Temple–Kato bounds from the top down for a quadratic-plus-quartic potential in two dimensions

(a) A particle in two dimensions has H = −∇² + V with V = r⁴/5 + r²/2 (ħ²/2m = 1). E₀ < E₁ < … are its levels with angular momentum ℓ = 3. Starting from a crude lower bound on E₂, enclose E₁ and then E₀.
(b) As in (a), with V = r⁴/2 + r²/2.
(c) As in (a), with V = 2r⁴ + r²/2.

Bounds are rounded outwards (lower ones down, upper ones up), and energy variances are rounded up. Gaps and percentages come from the rounded numbers as printed.

(a) Writing ψ = r³e^(3iθ)f(r) makes f a radial function in 8 dimensions, with ∇²f = f″ + 7f′/r and weight r⁷.

The harmonic potential V₀ = 9r²/4 has levels eₙ = (3/2)(4n + 8). Since
  V − V₀ + 23/6 = r⁴/5 − 7r²/4 + 23/6 = (1/5)(r² − 35/8)² + 1/192 ≥ 0
min–max gives E₂ ≥ 24 − 23/6 = 121/6.

Write η for a state's mean energy and σ² for its variance. For χ = (r² − 11/4)φ with φ = e^(−3r²/4), (H − 15)χ = (r⁶/5 − 23r⁴/10 + 125r²/16 − 31/4)φ. Averaging over the normalized φ², ⟨rⁿ⁺²⟩/⟨rⁿ⟩ = (n + 8)/3, so ⟨r²⟩ = 8/3, ⟨r⁴⟩ = 80/9, ⟨r⁶⟩ = 320/9, ⟨r⁸⟩ = 4480/27, ⟨r¹⁰⟩ = 71680/81 and ⟨r¹²⟩ = 143360/27. Then
  ‖χ‖² = ⟨r⁴ − 11r²/2 + 121/16⟩ = 80/9 − 44/3 + 121/16 = 257/144
  (χ, (H − 15)χ) = ⟨r⁸/5 − 57r⁶/20 + 1131r⁴/80 − 1871r²/64 + 341/16⟩ = 896/27 − 304/3 + 377/3 − 1871/24 + 341/16 = 377/432
  ‖(H − 15)χ‖² = ⟨r¹²/25 − 23r¹⁰/25 + 1683r⁸/200 − 3123r⁶/80 + 123757r⁴/1280 − 3875r²/32 + 961/16⟩ = 28672/135 − 329728/405 + 20944/15 − 1388 + 123757/144 − 3875/12 + 961/16 = 9973/3240
so η₁ = 15 + (377/432)/(257/144) = 11942/771 and σ₁² = (9973/3240)/(257/144) − (377/771)² < 1.49. As (H − E₁)(H − 121/6) ≥ 0, E₁ ≥ 11942/771 − 1.49/(121/6 − 11942/771) > 15.170.

Now E₁ ≥ 15 serves in Temple's inequality for the lowest level. For f = φ = e^(−7r²/10), (H − 56/5)f = (r⁴/5 − 73r²/50)φ. Averaging over the normalized φ², ⟨rⁿ⁺²⟩/⟨rⁿ⟩ = 5(n + 8)/14, so ⟨r²⟩ = 20/7, ⟨r⁴⟩ = 500/49, ⟨r⁶⟩ = 15000/343 and ⟨r⁸⟩ = 75000/343. Then
  (f, (H − 56/5)f) = ⟨r⁴/5 − 73r²/50⟩ = 100/49 − 146/35 = −522/245
  ‖(H − 56/5)f‖² = ⟨r⁸/25 − 73r⁶/125 + 5329r⁴/2500⟩ = 3000/343 − 8760/343 + 5329/245 = 8503/1715
so η = 56/5 − 522/245 = 2222/245 and σ² = 8503/1715 − (522/245)² < 0.419. Thus E₀ ≥ 2222/245 − 0.419/(15 − 2222/245) > 8.998.

Since E₀ ≤ 2222/245, also (H − 2222/245)(H − E₁) ≥ 0, and χ gives Kato's E₁ ≤ 11942/771 + 1.49/(11942/771 − 2222/245) < 15.722.

So 8.998 ≤ E₀ ≤ 9.070, a gap of 0.80% of the height above the bottom of the well. Numerically (uncertified) E₀ ≈ 9.0380. On the same scale the lower bound misses it by 0.44%, and the upper by 0.35%. The interval 15.170 ≤ E₁ ≤ 15.722, around the numerical 15.3986, is 8.7% of the numerical spacing.

(b) The harmonic potential V₀ = 4r² has levels eₙ = 2(4n + 8). Since
  V − V₀ + 49/8 = r⁴/2 − 7r²/2 + 49/8 = (1/2)(r² − 7/2)² ≥ 0
min–max gives E₂ ≥ 32 − 49/8 = 207/8.

For χ = (r² − 2)φ with φ = e^(−r²), (H − 20)χ = (r⁶/2 − 9r⁴/2 + 11r² − 8)φ. Averaging over the normalized φ², ⟨rⁿ⁺²⟩/⟨rⁿ⟩ = (n + 8)/4, so ⟨r²⟩ = 2, ⟨r⁴⟩ = 5, ⟨r⁶⟩ = 15, ⟨r⁸⟩ = 105/2, ⟨r¹⁰⟩ = 210 and ⟨r¹²⟩ = 945. Then
  ‖χ‖² = ⟨r⁴ − 4r² + 4⟩ = 5 − 8 + 4 = 1
  (χ, (H − 20)χ) = ⟨r⁸/2 − 11r⁶/2 + 20r⁴ − 30r² + 16⟩ = 105/4 − 165/2 + 100 − 60 + 16 = −1/4
  ‖(H − 20)χ‖² = ⟨r¹²/4 − 9r¹⁰/2 + 125r⁸/4 − 107r⁶ + 193r⁴ − 176r² + 64⟩ = 945/4 − 945 + 13125/8 − 1605 + 965 − 352 + 64 = 31/8
so η₁ = 20 − 1/4 = 79/4 and σ₁² = 31/8 − (1/4)² = 61/16. As (H − E₁)(H − 207/8) ≥ 0, E₁ ≥ 79/4 − (61/16)/(207/8 − 79/4) = 3749/196 > 19.127.

Now E₁ ≥ 19 serves in Temple's inequality for the lowest level. For f = φ = e^(−7r²/8), (H − 14)f = (r⁴/2 − 41r²/16)φ. Averaging over the normalized φ², ⟨rⁿ⁺²⟩/⟨rⁿ⟩ = 2(n + 8)/7, so ⟨r²⟩ = 16/7, ⟨r⁴⟩ = 320/49, ⟨r⁶⟩ = 7680/343 and ⟨r⁸⟩ = 30720/343. Then
  (f, (H − 14)f) = ⟨r⁴/2 − 41r²/16⟩ = 160/49 − 41/7 = −127/49
  ‖(H − 14)f‖² = ⟨r⁸/4 − 41r⁶/16 + 1681r⁴/256⟩ = 7680/343 − 19680/343 + 8405/196 = 10835/1372
so η = 14 − 127/49 = 559/49 and σ² = 10835/1372 − (127/49)² < 1.18. Thus E₀ ≥ 559/49 − 1.18/(19 − 559/49) > 11.252.

Since E₀ ≤ 559/49, also (H − 559/49)(H − E₁) ≥ 0, and χ gives Kato's E₁ ≤ 79/4 + (61/16)/(79/4 − 559/49) = 66077/3270 < 20.208.

So 11.252 ≤ E₀ ≤ 11.409, a gap of 1.4% of the height above the bottom of the well. Numerically (uncertified) E₀ ≈ 11.3457. On the same scale the lower bound misses it by 0.83%, and the upper by 0.56%. The interval 19.127 ≤ E₁ ≤ 20.208, around the numerical 19.7247, is 13% of the numerical spacing.

(c) The harmonic potential V₀ = 9r² has levels eₙ = 3(4n + 8). Since
  V − V₀ + 73/8 = 2r⁴ − 17r²/2 + 73/8 = 2(r² − 17/8)² + 3/32 ≥ 0
min–max gives E₂ ≥ 48 − 73/8 = 311/8.

For χ = (r² − 3/2)φ with φ = e^(−3r²/2), (H − 30)χ = (2r⁶ − 23r⁴/2 + 75r²/4 − 7)φ. Averaging over the normalized φ², ⟨rⁿ⁺²⟩/⟨rⁿ⟩ = (n + 8)/6, so ⟨r²⟩ = 4/3, ⟨r⁴⟩ = 20/9, ⟨r⁶⟩ = 40/9, ⟨r⁸⟩ = 280/27, ⟨r¹⁰⟩ = 2240/81 and ⟨r¹²⟩ = 2240/27. Then
  ‖χ‖² = ⟨r⁴ − 3r² + 9/4⟩ = 20/9 − 4 + 9/4 = 17/36
  (χ, (H − 30)χ) = ⟨2r⁸ − 29r⁶/2 + 36r⁴ − 281r²/8 + 21/2⟩ = 560/27 − 580/9 + 80 − 281/6 + 21/2 = −1/27
  ‖(H − 30)χ‖² = ⟨4r¹² − 46r¹⁰ + 829r⁸/4 − 1837r⁶/4 + 8201r⁴/16 − 525r²/2 + 49⟩ = 8960/27 − 103040/81 + 58030/27 − 18370/9 + 41005/36 − 350 + 49 = 1921/324
so η₁ = 30 + (−1/27)/(17/36) = 1526/51 and σ₁² = (1921/324)/(17/36) − (4/51)² < 12.6. As (H − E₁)(H − 311/8) ≥ 0, E₁ ≥ 1526/51 − 12.6/(311/8 − 1526/51) > 28.51.

Now E₁ ≥ 57/2 serves in Temple's inequality for the lowest level. For f = φ = e^(−3r²/2), (H − 24)f = (2r⁴ − 17r²/2)φ. With the same moments,
  (f, (H − 24)f) = ⟨2r⁴ − 17r²/2⟩ = 40/9 − 34/3 = −62/9
  ‖(H − 24)f‖² = ⟨4r⁸ − 34r⁶ + 289r⁴/4⟩ = 1120/27 − 1360/9 + 1445/9 = 1375/27
so η = 24 − 62/9 = 154/9 and σ² = 1375/27 − (62/9)² = 281/81. Thus E₀ ≥ 154/9 − (281/81)/(57/2 − 154/9) = 10336/615 > 16.80.

Since E₀ ≤ 154/9, also (H − 154/9)(H − E₁) ≥ 0, and χ gives Kato's E₁ ≤ 1526/51 + 12.6/(1526/51 − 154/9) < 30.91.

So 16.80 ≤ E₀ ≤ 17.12, a gap of 1.9% of the height above the bottom of the well. Numerically (uncertified) E₀ ≈ 16.920. On the same scale the lower bound misses it by 0.71%, and the upper by 1.2%. The interval 28.51 ≤ E₁ ≤ 30.91, around the numerical 29.938, is 18% of the numerical spacing. Note that η₁ ≈ 29.922 lies below E₁, so it is no upper bound.